The hyperfine ground state of a copper complex with 8 nuclei

A spin 1/2, S₁, has H = Σ A S₁·I (model values, MHz) with 1 × ⁶³Cu (I = 3/2, A = 30), 1 × ³⁵Cl (I = 3/2, A = 24), 2 × ³⁵Cl (I = 3/2, A = 15), 1 × ¹⁴N (I = 1, A = 2), 1 × ¹⁴N (I = 1, A = −4) and 2 × ³⁵Cl (I = 3/2, A = −8). Bound the lowest energy E₀.

Bounds are rounded outwards (lower ones down, upper ones up), term by term in the sums for δ. Errors come from the printed bounds.

E₀ is at least the sum of the minima of H's parts, and for spins a ≤ b a dot product lies between −a(b+1) and ab. Nucleus by nucleus, E₀ ≥ −30×(1/2)×(3/2 + 1) − 24×(1/2)×(3/2 + 1) − 2×15×(1/2)×(3/2 + 1) − 2×(1/2)×(1 + 1) − 4×(1/2)×1 − 2×8×(1/2)×(3/2) = −121.

Call the groups' total spins S₂ to S₇. A star of bonds has no sign problem, so by Perron–Frobenius the ground state has each at its largest size, K = 3/2 for S₂, 3/2 for S₃, 2×3/2 = 3 for S₄, 1 for S₅, 1 for S₆ and 2×3/2 = 3 for S₇. Lieb–Mattis gives its total spin, S = |3/2 + 3/2 + 3 + 1 − 1 − 3 − 1/2| = 5/2. The collinear state gives E₀ ≤ −(1/2)×(30×3/2 + 24×3/2 + 15×3 + 2×1 + 4×1 + 8×3) = −78, and group by group E₀ ≥ −30×(1/2)×(3/2 + 1) − 24×(1/2)×(3/2 + 1) − 15×(1/2)×(3 + 1) − 2×(1/2)×(1 + 1) − 4×(1/2)×1 − 8×(1/2)×3 = −113.5.

Slice the couplings into nested layers, each with one coupling to a sum of spins S(…):
  6 S₁·S₂ ≥ −6×(1/2)×(3/2 + 1) = −7.5
  9 S₁·S(2,3) ≥ −9×(1/2)×(3 + 1) = −18
  13 S₁·S(2,3,4) ≥ −13×(1/2)×(6 + 1) = −45.5
  2 S₁·S(2,3,4,5) ≥ −2×(1/2)×(7 + 1) = −8
  −4 S₁·S₆ ≥ −4×(1/2)×1 = −2
  −8 S₁·S₇ ≥ −8×(1/2)×3 = −12
So E₀ ≥ −93.

The negative couplings give at least −14, and the positive ones can be treated better. For spin 1/2 and A > 0 the ground state has every group up and the central spin down, mixed with single flip-flops. Its energy is −ΣAK/2 − δ, where the secular equation reads δ = Σ A²K/(2ΣAK + 2δ − A). Here 2ΣAK = 256 and A²K = 30²×3/2 = 1350, 24²×3/2 = 864, 15²×3 = 675, 2²×1 = 4. The right side falls with δ, so upper and lower bounds alternate, starting from half the largest A:
  δ ≤ 15 gives δ ≥ 1350/256 + 864/262 + 675/271 + 4/284 ≥ 5.27 + 3.29 + 2.49 + 0.01 = 11.06
  δ ≥ 11.06 gives δ ≤ 1350/248.12 + 864/254.12 + 675/263.12 + 4/276.12 ≤ 5.45 + 3.4 + 2.57 + 0.02 = 11.44
  δ ≤ 11.44 gives δ ≥ 1350/248.88 + 864/254.88 + 675/263.88 + 4/276.88 ≥ 5.424 + 3.389 + 2.557 + 0.014 = 11.384
  δ ≥ 11.384 gives δ ≤ 1350/248.768 + 864/254.768 + 675/263.768 + 4/276.768 ≤ 5.427 + 3.392 + 2.56 + 0.015 = 11.394
So E₀ ≥ −14 − (256/4 + 11.394) = −89.394.

From above, couple spins of sizes a and b to c (a ⊗ b → c), step by step. In a coupled state Sᵢ acts as gᵢS(X) (projection theorem), with g = 1 at first. Joining X to Y adds the energy G times the product S(X)·S(Y), where G = Σ A gᵢgⱼ over the bonds between them:
  Align S(1,6,7) to 9/2: g = 1/9 for spin 1/2, 2/9 for spin 1 and 2/3 for spin 3, inner bonds −4×0.5 − 8×1.5 = −14.
  Align S(2,3,4) to 6: g = 1/4 for spin 3/2 and 1/2 for spin 3.
  S(1,6,7) with S(2,3,4), 9/2 ⊗ 6 → 3/2: product (3.75 − 24.75 − 42)/2 = −31.5, G = 30×(1/9)×(1/4) + 24×(1/9)×(1/4) + 15×(1/9)×(1/2) = 7/3, energy −73.5; g scales by (24.75 − 31.5)/3.75 = −9/5 and 14/5.
  S(1,2,3,4,6,7) with S₅, 3/2 ⊗ 1 → 5/2: product (8.75 − 3.75 − 2)/2 = 1.5, G = 2×(−1/5) = −0.4, energy −0.6.
So E₀ ≤ −14 − 73.5 − 0.6 = −88.1, with S = 5/2.

Diagonalizing 1243 states certifies −89.107 ≤ E₀ ≤ −89.106 MHz. Measured from the upper end, and relative to the 11.106 that it gains below the collinear state, the errors are 287% for nuclei, 220% for groups, 35% for layers, 2.6% for δ and 9.1% for the coupled state. At total Sᶻ = 5/2, ⟨Sᶻ⟩ ≈ −0.331 for S₁, 1.128 for S₂, 1.147 for S₃, 2.372 for S₄, 0.945 for S₅, −0.697 for S₆ and −2.065 for S₇, which add up to it apart from rounding.